Building the Kantorovich potential of five electrons on 13 sites of a square lattice

A finite lattice model has five electrons, at most one per site. The sites are A (1,0), B (2,0), C (3,0), D (1,1), E (2,1), F (3,1), G (0,2), H (1,2), J (2,2), K (1,3), L (2,3), M (3,3), P (2,4):

    A B C
    D E F
  G H J
    K L M
      P

The Coulomb pair energy 60/r is rounded to w = 60, 42, 30, 27, 21, 20, 19, 17, 15, 15 at squared distances r² = 1, 2, 4, 5, 8, 9, 10, 13, 16, 17. The mean occupations are ρ = A 0.3, B 0.25, C 0.2, D 0.35, E 0.3, F 0.25, G 0.55, H 0.45, J 0.35, K 0.6, L 0.45, M 0.35, P 0.6. A plan is a mixture of configurations (lists of occupied sites) with these means, and V is the least mean repulsion of any plan. No quantum state with these occupations has less.

The pair energies are
   B  C  D  E  F  G  H  J  K  L  M  P
A 60 30 60 42 27 27 30 27 20 19 17 15
B    60 42 60 42 21 27 30 19 20 19 15
C       27 42 60 17 21 27 17 19 20 15
D          60 30 42 60 42 30 27 21 19
E             60 27 42 60 27 30 27 20
F                19 27 42 21 27 30 19
G                   60 30 42 27 19 21
H                      60 60 42 27 27
J                         42 60 42 30
K                            60 30 42
L                               60 60
M                                  42

Given any potential u on the sites, call a configuration's repulsion minus its sum of u its net energy. If c is the lowest of the 1287 net energies, averaging gives V ≥ c + Σ u_i ρ_i. Start from the potential of ρ less the one unit of charge nearest the site (its own first), rounded: u = A 94, B 98, C 81, D 134, E 136, F 103, G 111, H 162, J 154, K 142, L 154, M 109, P 106. The lowest are AFHLP, CDJKP, with c = 293 − 94 − 103 − 162 − 154 − 106 = −326, so V ≥ −326 + 626.45 = 300.45.

If every lowest configuration has at most k electrons in a set S, but ρ(S) > k, raising u on S by δ gains δ(ρ(S) − k), until a fuller configuration ties. Each step scans many sets for an S with a large gain. It lists the configurations that are lowest, then one that ties with them soonest and its present net energy.
1. S = G has ρ = 0.55 but gets none from AFHLP, CDJKP. BGJKM has 1 there, at 294 − 98 − 111 − 154 − 142 − 109 = −320, so δ = 6. Now u = (94, 98, 81, 134, 136, 103, 117, 162, 154, 142, 154, 109, 106), c = −326, V ≥ 303.75.
2. S = ADGHKMP has ρ = 3.2 but gets 3 from AFHLP, BGJKM, CDJKP. AEHKM has 4 there, at 322 − 94 − 136 − 162 − 142 − 109 = −321, so δ = 5. Now u = (99, 98, 81, 139, 136, 103, 122, 167, 154, 147, 154, 114, 111), c = −341, V ≥ 304.75.
3. S = CGHKLMP has ρ = 3.2 but gets 3 from AEHKM, AFHKM, AFHLP, BGJKM, CDJKP, DFGKM. CDGKM has 4 there, at 265 − 81 − 139 − 122 − 147 − 114 = −338, so δ = 3. Now u = (99, 98, 84, 139, 136, 103, 125, 170, 154, 150, 157, 117, 114), c = −350, V ≥ 305.35.
4. S = ABDEGKLP has ρ = 3.4 but gets at most 3 from AEHKM, AFHKM, AFHLP, BGJKM, CDGKM, CDJKP, DFGKM, EGHMP. AEGKM has 4 there, at 278 − 99 − 136 − 125 − 150 − 117 = −349, so δ = 1. Now u = (100, 99, 84, 140, 137, 103, 126, 170, 154, 151, 158, 117, 115), c = −353, V ≥ 305.75.
5. S = BDH has ρ = 1.05 but gets at most 1 from AEGKM, AEHKM, AEHLP, AFHLP, BGJKM, BGJKP, CDGKM, CDJKP, DFGKL, DFGKM, EGHMP. CDHLP has 2 there, at 317 − 84 − 140 − 170 − 158 − 115 = −350, so δ = 3. Now u = (100, 102, 84, 143, 137, 103, 126, 173, 154, 151, 158, 117, 115), c = −356, V ≥ 305.9.

The lowest configurations can now be mixed into ρ, and such a plan attains the bound:
probability | configuration | repulsion | sum of u
0.15 | AEHLP | 42 + 30 + 19 + 15 + 42 + 30 + 20 + 42 + 27 + 60 = 327 | 683
0.15 | BGJKM | 21 + 30 + 19 + 19 + 30 + 42 + 19 + 42 + 42 + 30 = 294 | 650
0.15 | DFGKL | 30 + 42 + 30 + 27 + 19 + 21 + 27 + 42 + 27 + 60 = 325 | 681
0.1 | AFHLP | 27 + 30 + 19 + 15 + 27 + 27 + 19 + 42 + 27 + 60 = 293 | 649
0.1 | BGJKP | 21 + 30 + 19 + 15 + 30 + 42 + 21 + 42 + 30 + 42 = 292 | 648
0.1 | CDJKP | 27 + 27 + 17 + 15 + 42 + 30 + 19 + 42 + 30 + 42 = 291 | 647
0.1 | EGHMP | 27 + 42 + 27 + 20 + 60 + 19 + 21 + 27 + 27 + 42 = 312 | 668
0.05 | AEHKM | 42 + 30 + 20 + 17 + 42 + 27 + 27 + 60 + 27 + 30 = 322 | 678
0.05 | CDGKM | 27 + 17 + 17 + 20 + 42 + 30 + 21 + 42 + 19 + 30 = 265 | 621
0.05 | CDHLP | 27 + 21 + 19 + 15 + 60 + 27 + 19 + 42 + 27 + 60 = 317 | 673
Hence V = 0.15·327 + 0.15·294 + 0.15·325 + 0.1·293 + 0.1·292 + 0.1·291 + 0.1·312 + 0.05·322 + 0.05·265 + 0.05·317 = 305.9, which is 91.1 below the mean field, Σ_{i<j} w_ij ρ_i ρ_j ≈ 397. Relative to that 91.1, the gap was 6.0% initially, 2.4% after step 1, 0.60% after step 3 and 0.16% after step 4.

An error in the potential leaves the bound valid, at this price:
change | a lowest configuration | change in c | change in Σ u_i ρ_i | loss
u_K + 5 | AEHKM | −5 | 3 | 2
u_K − 5 | AEHLP | 0 | −3 | 3
u_H + 5 | AEHKM | −5 | 2.25 | 2.75
u_H − 5 | BGJKM | 0 | −2.25 | 2.25
u_J + 5 | BGJKM | −5 | 1.75 | 3.25
u_J − 5 | AEHKM | 0 | −1.75 | 1.75
u_E + 5 | AEHKM | −5 | 1.5 | 3.5
u_E − 5 | AFHLP | 0 | −1.5 | 1.5